# A lower bound from separate bonds, with squares for the couplings between them: the out-of-plane π electrons of the molecule N=C=BF

The molecule CHBFN (SMILES N=C=BF). Bond lengths in Å: N–C 1.23. We keep 4 electrons in 4 atom-centred combinations of RHF/6-31G* orbitals, and freeze the other 24. They are 1 = p(N), 2 = p(C), 3 = p(B), 4 = p(F). Only the Coulomb integrals (pp|qq) are kept, and the mean field of the others is included in h.

H = Σ h_pq E_pq + ½ Σ (pq|rs) (E_pq E_rs − δ_qr E_ps), where E_pq = a†_p↑ a_q↑ + a†_p↓ a_q↓. It is defined by these rounded integrals, in units of 5 millihartree, with h_pq = h_qp and (pq|rs) = (qp|rs) = (rs|pq). Any others are zero.
h11 = −235, h22 = −229, h33 = −210, h44 = −380, h12 = −36, h13 = 6, h14 = −1, h23 = −29, h24 = 5, h34 = −28
(11|11) = 147, (11|22) = 75, (11|33) = 38, (11|44) = 28, (22|22) = 129, (22|33) = 61, (22|44) = 40, (33|33) = 102, (33|44) = 70, (44|44) = 186

Proved bounds are rounded outwards, the gaps between them come from the printed numbers, and a number after “at most” is rounded up. Means, estimates and other approximate numbers below are rounded one at a time, so a list of them can miss its exact total in the last digit, and one that shows as zero may just be small. The bounds and gains that are used to compare choices come from unrounded coefficients, so a proof with rounded ones can differ from them. Choices that are combined are tuned again together, so their gains do not simply add.

The aim is to bound the lowest energy E of 4 electrons from below, while solving nothing larger than two orbitals. Write E12 for E_pq with p = 1 and q = 2, n1 = E11, T12 = E12 + E21, d1 = n1 (n1 − 1)/2 for double occupation, and |X|² = X†X.

## Choosing the fragments

Keep together pairs of orbitals that form bonds in the Hartree–Fock state, and give each fragment the number of electrons that it has there, rounded:
A: orbitals 1 and 2, joined by h12 = −36, with two electrons
B: orbitals 3 and 4, joined by h34 = −28, with two electrons
Solving each bond in the mean field of the rest gives occupations near m = (1.1, 0.9, 0.2, 1.8). The potential that these put on each orbital from the other fragments is (58, 84.2, 96.7, 66.8). Measure each fragment's excess of electrons Q, and each bond's dipole D, from them:
QA = n1 + n2 − 2, QB = n3 + n4 − 2
DA = (n1 − n2)/2 − 0.1, DB = (n3 − n4)/2 + 0.8

Then, with the mean field's double counting as the constant,
H = −139.58 + HA + HB + W + 6 T13 − T14 − 29 T23 + 5 T24
HA = −177 n1 − 144.8 n2 + 147 d1 + 129 d2 + 75 n1 n2 − 36 T12
HB = −113.3 n3 − 313.2 n4 + 102 d3 + 186 d4 + 70 n3 n4 − 28 T34
W = 41.75 QA QB + 15.5 QA DB − 17.5 QB DA − 11 DA DB

## A trial state

Each bond's lowest singlet comes from a 3 × 3 matrix. With the electrons created in the order of their orbitals, up before down, the fragments' states are close to
φA = 41|20⟩ + 50|↑↓⟩ − 50|↓↑⟩ + 27|02⟩, with ⟨HA⟩ ≈ −295.36 and ⟨DA²⟩ ≈ 0.31
φB = 2|20⟩ + 15|↑↓⟩ − 15|↓↑⟩ + 50|02⟩, with ⟨HB⟩ ≈ −456.76 and ⟨DB²⟩ ≈ 0.14
From the unrounded means, their product Φ has an energy of about −891.69. Mixing in a little of what the couplings do to it, in amounts that are tuned numerically with the whole of H, gives
ψ = (1 + 0.05 DA DB + 0.24 E32 − 0.08 E42) Φ
and summing exactly over its determinants shows that E ≤ −896.99.

## A first bound

Each T lies between −2 and 2, so the hops between fragments contribute at least −82. W has only cross terms, and since 2xy ≥ −x² − y², it becomes a sum of squares once enough of each Q² and D² is added. What is added is subtracted from that fragment's Hamiltonian. The amounts are tuned numerically. A Q² costs nothing so long as the fragment still prefers its own number of electrons, but a D² costs its mean value, so the tuning keeps those small.

Completing squares exactly, with the last Q eliminated, confirms that
W + 56.7 QA² + 57.7 QB² + 5.5 DA² + 10.3 DB² ≥ 0.
Subtract from each fragment's Hamiltonian all the terms that were added for it to complete squares, and also μQ, with μ = −34, which changes nothing as the Q add up to zero. Its lowest levels with each number of electrons, rounded down, are then these.

| fragment | 0 | 1 | 2 | 3 | 4 |
| --- | --- | --- | --- | --- | --- |
| A | −294.86 | −292.25 | −297.09 | −255.43 | −226.46 |
| B | −305.40 | −410.01 | −458.25 | −445.68 | −454.40 |

Adding the lowest of each gives E ≥ −139.58 − 82 − 297.09 − 458.25 = −976.92.

The lower bound is at most 79.93 below the upper bound. Evaluating each nonnegative part in ψ shows where that slack lies.

| part | slack |
| --- | --- |
| the bound on the hops | 72.44 |
| the quadratic form | 6.40 |
| fragment A, above its lowest level | 0.32 |
| fragment B, above its lowest level | 0.76 |
| rounding of the total and of the rows above | 0.01 |

## What to improve

The couplings lower the energy from Φ to ψ by only about 5.30, as they act at second order, while this bound pays for them at first order. The cure is to use squares whose large part gives zero on Φ.

For the hops, it may help to use each bond's bonding and antibonding orbitals, which are nearly full and nearly empty unless the bond is stretched. Name them after the bond, with a star for antibonding. Before normalizing, simple ones are
A = (1, 1) and A* = (1, −1) on orbitals 1 and 2, with ⟨nA*⟩ ≈ 0.08 in φA
B = (1, 3) and B* = (3, −1) on orbitals 3 and 4, with ⟨nB*⟩ ≈ 0.01 in φB
Between the normalized orbitals, the hops are
−(11/√20) T(A, B) − (73/√20) T(A, B*) + (17/√20) T(A*, B) + (111/√20) T(A*, B*)

With the best coefficients, better squares would gain this much (computed, not proved).

| better squares for | gain |
| --- | --- |
| the hops as they stand | 33.36 |
| the hops in terms of bonding and antibonding orbitals | 63.70 |
| the dipoles | 2.74 |

Combined with the dipoles, the two ways of treating the hops would gain about 41.20 and 68.36 in all, when tuned together. Treat the hops in terms of bonding and antibonding orbitals and the dipoles.

Besides rounding, two things can make a proof fall short: its tuning leaves safety margins, and it doesn't split a coupling between two fragments if either unrounded part would be under a fifth of it.

## Squares for the hops that Pauli's principle blocks

A hop τ T between two nearly full orbitals p and q can hardly act. Summing over spin, |α a_p† − τ a_q†|²/α = τ T_pq + α (2 − n_p) + (τ²/α)(2 − n_q), in which both new terms nearly vanish on Φ. Between two nearly empty orbitals, use |α a_p + τ a_q|²/α in the same way. With α tuned, and rounding up,
−(11/√20) T(A, B) + 1.13(2 − nA) + 5.4(2 − nB) ≥ 0
(111/√20) T(A*, B*) + 24.75 nA* + 24.9 nB* ≥ 0

## Squares for the charge transfer

Let [Q > 0] and [Q < 0] project on too many and too few electrons in the fragment of orbital p. Removing an electron from p either starts from Q > 0 or ends at Q < 0, so, summing over spin,
|α a_p [Q > 0] + τ a_q|²/α + |α′ a_p† [Q < 0] − τ a_q†|²/α′ = τ T_pq + α n_p [Q > 0] + (τ²/α) n_q + α′ (2 − n_p) [Q < 0] + (τ²/α′)(2 − n_q).
The terms with α and α′ act only on ionized fragments, whose levels have room to come down. A hop's coefficient can be split into a part τ for each of its ends, to use the room in both fragments. With tuned values, and rounding up,
−(73/√20) T(A, B*) + 46.2 nB* [QB > 0] + 5.77 nA + 42.2(2 − nB*) [QB < 0] + 6.32(2 − nA) ≥ 0
(17/√20) T(A*, B) + 28 nA* [QA > 0] + 0.52 nB + 1.86(2 − nA*) [QA < 0] + 7.8(2 − nB) ≥ 0

## Squares for the dispersion

Give half of each product of two dipoles to each of its bonds. The terms of W with a dipole are then Σ D V, where the fields are
VA = −17.5 QB − 5.5 DB
VB = 15.5 QA − 5.5 DA
D doesn't vanish on a bond's state φ, but the anti-Hermitian current E_pq − E_qp excites φ in nearly the same way. So R = D + y (E_pq − E_qp) nearly annihilates it, when y minimizes the length of Rφ:
RA = DA − 0.33(E12 − E21), with ⟨|RA|²⟩ ≈ 0.004 in φA
RB = DB − 0.24(E34 − E43), with ⟨|RB|²⟩ ≈ 0.007 in φB
The current drops out of the cross term of the square w |R + V/2w|² = w |R|² + D V + V²/4w, because it commutes with V. That replaces D V by −V²/4w, a polarization energy, and subtracts w |R|² from the bond's Hamiltonian. So w can grow until that brings one of the bond's other levels down to φ. Tuning all the coefficients together gives w = 23.8 for A and w = 19.7 for B. What is left of W is its terms with two Q, which we call W′.

## The improved bound

Completing squares exactly, with the last Q eliminated, confirms that
W′ − VA²/95.2 − VB²/78.8 + 50 QA² + 1.5 DA² + 1.7 DB² ≥ 0.
Subtract from each fragment's Hamiltonian all the terms that were added for it to complete squares, and also μQ, with μ = −40, which changes nothing as the Q add up to zero. Its lowest levels with each number of electrons, rounded down, are then these.

| fragment | 0 | 1 | 2 | 3 | 4 |
| --- | --- | --- | --- | --- | --- |
| A | −298.88 | −310.17 | −310.93 | −310.04 | −304.90 |
| B | −204.50 | −457.44 | −458.55 | −457.52 | −361.94 |

Adding the lowest of each gives E ≥ −139.58 − 310.93 − 458.55 = −909.06.

The lower bound is at most 12.07 below the upper bound. Evaluating each nonnegative part in ψ shows where that slack lies.

| part | slack |
| --- | --- |
| the squares for T(A, B) | 0.13 |
| the squares for T(A, B*) | 4.19 |
| the squares for T(A*, B) | 1.27 |
| the squares for T(A*, B*) | 3.90 |
| the square with RA | 0.19 |
| the square with RB | 0.24 |
| the quadratic form | 0.58 |
| fragment A, above its lowest level | 1.29 |
| fragment B, above its lowest level | 0.28 |

## Result

So −909.06 ≤ E ≤ −896.99 is proved for this Hamiltonian. The window is 12.07 wide (about 60 millihartree). Diagonalizing in floating point gives E ≈ −897.51, which isn't part of the proof.

# The same method for 8 electrons in 6 orbitals of the molecule NC=C=O

The molecule C₂H₃NO (SMILES NC=C=O, with its heavy atoms numbered from the left). Bond lengths in Å: N–C2 1.42; C2–C3 1.30. We keep 8 electrons in 6 atom-centred combinations of RHF/cc-pVDZ orbitals, and freeze the other 22. They are 1 = sp(N→C2), 2 = sp(C2→N), 3 = sp(O), 4 = sp(N), 5 = p(C2), 6 = p(C3). Only the Coulomb integrals (pp|qq) and the larger exchange integrals (pq|pq) are kept, and the mean field of the others is included in h. Off-diagonal elements of h that are smaller than 20 millihartree are dropped.

H = Σ h_pq E_pq + ½ Σ (pq|rs) (E_pq E_rs − δ_qr E_ps), where E_pq = a†_p↑ a_q↑ + a†_p↓ a_q↓. It is defined by these rounded integrals, in millihartree, with h_pq = h_qp and (pq|rs) = (qp|rs) = (rs|pq). Any others are zero.
h11 = −3351, h22 = −3055, h33 = −2915, h44 = −3021, h55 = −2725, h66 = −2350, h12 = −491, h14 = −67, h24 = −69, h45 = −101, h46 = 24, h56 = −194
(11|11) = 934, (11|22) = 535, (11|33) = 149, (11|44) = 660, (11|55) = 376, (11|66) = 236, (22|22) = 809, (22|33) = 181, (22|44) = 388, (22|55) = 595, (22|66) = 324, (33|33) = 887, (33|44) = 135, (33|55) = 215, (33|66) = 362, (44|44) = 727, (44|55) = 301, (44|66) = 202, (55|55) = 591, (55|66) = 349, (66|66) = 618
(14|14) = 60, (25|25) = 64

The aim is to bound the lowest energy E of 8 electrons from below, while solving nothing larger than two orbitals.

An exchange integral K = (pq|pq) contributes −½ K n_p n_q − 2K S_p·S_q + K P_pq to H, where S_p is the spin in orbital p and P_pq = (E_pq² + E_qp²)/2 moves a pair. Between fragments, count its first term as part of the Coulomb repulsion.

## Choosing the fragments

Keep together pairs of orbitals that form bonds in the Hartree–Fock state, and give each fragment the number of electrons that it has there, rounded:
A: orbitals 1 and 2, joined by h12 = −491, with two electrons
B: orbital 3, with two electrons
C: orbital 4, with two electrons
F: orbitals 5 and 6, joined by h56 = −194, with two electrons
Solving each bond in the mean field of the rest gives occupations near m = (1.1, 0.9, 2, 2, 1.1, 0.9). The potential that these put on each orbital from the other fragments is (2184, 2048.9, 1159.1, 1825.1, 1952.3, 1679.2). Measure each fragment's excess of electrons Q, and each bond's dipole D, from them:
QA = n1 + n2 − 2, QB = n3 − 2, QC = n4 − 2, QF = n5 + n6 − 2
DA = (n1 − n2)/2 − 0.1, DF = (n5 − n6)/2 − 0.1

Then, with the mean field's double counting as the constant,
H = −6936.81 + HA + HB + HC + HF + W − 67 T14 − 69 T24 − 101 T45 + 24 T46 − 120 S1·S4 + 60 P14 − 128 S2·S5 + 64 P25
HA = −1167 n1 − 1006.1 n2 + 934 d1 + 809 d2 + 535 n1 n2 − 491 T12
HB = −1755.9 n3 + 887 d3
HC = −1195.9 n4 + 727 d4
HF = −772.7 n5 − 670.8 n6 + 591 d5 + 618 d6 + 349 n5 n6 − 194 T56
W = 165 QA QB + 509 QA QC + 374.75 QA QF + 189.5 QA DF + 135 QB QC + 288.5 QB QF − 32 QB DA − 147 QB DF + 251.5 QC QF + 242 QC DA + 99 QC DF − 137.5 QF DA − 99 DA DF

## A trial state

Each bond's lowest singlet comes from a 3 × 3 matrix. With the electrons created in the order of their orbitals, up before down, the fragments' states are close to
φA = 46|20⟩ + 50|↑↓⟩ − 50|↓↑⟩ + 39|02⟩, with ⟨HA⟩ ≈ −2469.6 and ⟨DA²⟩ ≈ 0.42
φB = |2⟩, with ⟨HB⟩ ≈ −2624.8
φC = |2⟩, with ⟨HC⟩ ≈ −1664.8
φF = 45|20⟩ + 50|↑↓⟩ − 50|↓↑⟩ + 30|02⟩, with ⟨HF⟩ ≈ −1383.8 and ⟨DF²⟩ ≈ 0.35
From the unrounded means, their product Φ has an energy of about −15079.7. Mixing in a little of what the couplings do to it, in amounts that are tuned numerically with the whole of H, gives
ψ = (1 + 0.05 DA DF + 0.01 E14 + 0.02 E24 + 0.17 E54 − 0.05 E64) Φ
and summing exactly over its determinants shows that E ≤ −15105.3.

## A first bound

Each T lies between −2 and 2, so the hops between fragments contribute at least −522. Each P_pq − 2 S_p·S_q is at least −1, as its two parts act on different occupations, so the exchange contributes at least −124.

Completing squares exactly, with the last Q eliminated, confirms that
W + 524 QA² + 642 QB² + 402 QC² + 292 QF² + 143 DA² + 99 DF² ≥ 0.
Subtract from each fragment's Hamiltonian all the terms that were added for it to complete squares, and also μQ, with μ = −22, which changes nothing as the Q add up to zero. Its lowest levels with each number of electrons, rounded down, are then these.

| fragment | 0 | 1 | 2 | 3 | 4 |
| --- | --- | --- | --- | --- | --- |
| A | −2141.5 | −2165.2 | −2531.6 | −2348.4 | −2516.7 |
| B | −2612.0 | −2419.9 | −2624.8 | none | none |
| C | −1652.0 | −1619.9 | −1664.8 | none | none |
| F | −1213.0 | −1259.8 | −1420.8 | −1360.1 | −1407.0 |

Adding the lowest of each gives E ≥ −6936.81 − 522 − 124 − 2531.6 − 2624.8 − 1664.8 − 1420.8 = −15824.81.

The lower bound is at most 719.6 below the upper bound.

| part | slack |
| --- | --- |
| the bound on the hops | 474.4 |
| the bound on the exchange | 124.0 |
| the quadratic form | 111.5 |
| fragment A, above its lowest level | 2.7 |
| fragment B, above its lowest level | 0.0 |
| fragment C, above its lowest level | 1.9 |
| fragment F, above its lowest level | 5.0 |
| rounding of the total and of the rows above | 0.1 |

## What to improve

The couplings lower the energy from Φ to ψ by only about 25.6, as they act at second order, while this bound pays for them at first order.

For the hops, it may help to use each bond's bonding and antibonding orbitals, which are nearly full and nearly empty unless the bond is stretched. Before normalizing, simple ones are
A = (1, 1) and A* = (1, −1) on orbitals 1 and 2, with ⟨nA*⟩ ≈ 0.02 in φA
F = (4, 3) and F* = (3, −4) on orbitals 5 and 6, with ⟨nF*⟩ ≈ 0.05 in φF
Between the normalized orbitals, the hops are
−(136/√2) T(A, 4) + (2/√2) T(A*, 4) − 66.4 T(4, F) − 79.8 T(4, F*)

With the best coefficients, better squares would gain this much (computed, not proved).

| better squares for | gain |
| --- | --- |
| the hops as they stand | 333.8 |
| the hops in terms of bonding and antibonding orbitals | 434.3 |
| the exchange | 105.7 |
| the dipoles | 92.7 |

Combined with the exchange and the dipoles, the two ways of treating the hops would gain about 569.4 and 667.9 in all, when tuned together. Treat the hops in terms of bonding and antibonding orbitals, the exchange and the dipoles.

## Squares for the hops that Pauli's principle blocks

With α tuned, and rounding up,
−(136/√2) T(A, 4) + 141(2 − nA) + 65.6(2 − n4) ≥ 0
−66.4 T(4, F) + 47(2 − n4) + 94(2 − nF) ≥ 0

## Squares for the charge transfer

With tuned values, and rounding up,
(2/√2) T(A*, 4) + 10 nA* [QA > 0] + 0.2 n4 + 22(2 − nA*) [QA < 0] + 0.1(2 − n4) ≥ 0
−51 T(4, F*) + 173(2 − n4) [QC < 0] + 15.1(2 − nF*) ≥ 0
−28.8 T(4, F*) + 107 nF* [QF > 0] + 7.8 n4 + 149(2 − nF*) [QF < 0] + 5.6(2 − n4) ≥ 0

## Squares for the exchange

The spin S_p of one orbital in a bond turns the bond's singlet into its triplet. So does the anti-Hermitian spin current S_pq − S_qp, where S_pq = ½ a_p† σ a_q with σ the Pauli matrices. A combination Y of the two annihilates the singlet if, apart from its sign, the current's coefficient is the covalent amplitude divided by the sum of the ionic ones. Rounding that gives
Y1 = S1 − 0.59(S12 − S21)
Y2 = S2 + 0.59(S12 − S21)

The spin of a filled or empty orbital gives zero on Φ as it is, so there Y_p = S_p. For a spin S_r in another fragment, summing over components, |α Y_p + ½ τ S_r|²/α = τ S_p·S_r + α |Y_p|² + (τ²/4α) S_r², and α can grow until an excited level of p's fragment comes down to its ground state. With tuned values, and rounding up,
−120 S1·S4 + 100|Y1|² + 36 S4² ≥ 0
−128 S2·S5 + 307|Y2|² + 13.4 S5² ≥ 0

Removing a pair from orbital p, with b_p = a_p↓ a_p↑, either starts from Q > 0 in its fragment or ends at Q < −1. With brackets for the projectors on these, and e_p = 1 − n_p + d_p for an empty orbital, the squares |α b_p [Q > 0] + τ b_q|²/α + |α′ b_p† [Q < −1] + τ b_q†|²/α′ give, after rounding up,
60 P14 + 315 e4 [QC < −1] + 11.5 e1 ≥ 0
64 P25 + 229 d2 [QA > 0] + 17.9 d5 + 902 e2 [QA < −1] + 4.6 e5 ≥ 0

## Squares for the dispersion

The terms of W with a dipole are then Σ D V, where the fields are
VA = −32 QB + 242 QC − 137.5 QF − 49.5 DF
VF = 189.5 QA − 147 QB + 99 QC − 49.5 DA
D doesn't vanish on a bond's state φ, but the anti-Hermitian current E_pq − E_qp excites φ in nearly the same way. So R = D + y (E_pq − E_qp) nearly annihilates it, when y minimizes the length of Rφ:
RA = DA − 0.42(E12 − E21), with ⟨|RA|²⟩ ≈ 0.001 in φA
RF = DF − 0.37(E56 − E65), with ⟨|RF|²⟩ ≈ 0.004 in φF
Tuning all the coefficients together gives w = 458 for A and w = 180 for F.

## The improved bound

Completing squares exactly, with the last Q eliminated, confirms that
W′ − VA²/1832 − VF²/720 + 341 QA² + 690 QB² + 229 QC² + 147 QF² + 7 DA² + 9 DF² ≥ 0.
Subtract from each fragment's Hamiltonian all the terms that were added for it to complete squares, and also μQ, with μ = 74, which changes nothing as the Q add up to zero. Its lowest levels with each number of electrons, rounded down, are then these.

| fragment | 0 | 1 | 2 | 3 | 4 |
| --- | --- | --- | --- | --- | --- |
| A | −2460.2 | −2141.4 | −2479.8 | −2472.1 | −2228.9 |
| B | −2612.0 | −2371.9 | −2624.8 | none | none |
| C | −1665.6 | −1677.2 | −1680.8 | none | none |
| F | −962.7 | −1430.2 | −1435.4 | −1431.4 | −1251.8 |

Adding the lowest of each gives E ≥ −6936.81 − 2479.8 − 2624.8 − 1680.8 − 1435.4 = −15157.61.

The lower bound is at most 52.4 below the upper bound.

| part | slack |
| --- | --- |
| the squares for T(A, 4) | 4.9 |
| the squares for T(A*, 4) | 0.4 |
| the squares for T(4, F) | 3.6 |
| the squares for T(4, F*) | 11.7 |
| the squares for S1·S4 | 1.1 |
| the squares for P14 | 2.0 |
| the squares for S2·S5 | 6.2 |
| the squares for P25 | 5.4 |
| the square with RA | 4.4 |
| the square with RF | 1.9 |
| the quadratic form | 5.5 |
| fragment A, above its lowest level | 2.6 |
| fragment B, above its lowest level | 0.0 |
| fragment C, above its lowest level | 0.2 |
| fragment F, above its lowest level | 2.3 |
| rounding of the total and of the rows above | 0.2 |

## Result

So, rounding outwards, −15157.7 ≤ E ≤ −15105.3 is proved for this Hamiltonian. The window is 52.4 millihartree wide. Diagonalizing in floating point gives E ≈ −15109.8, which isn't part of the proof.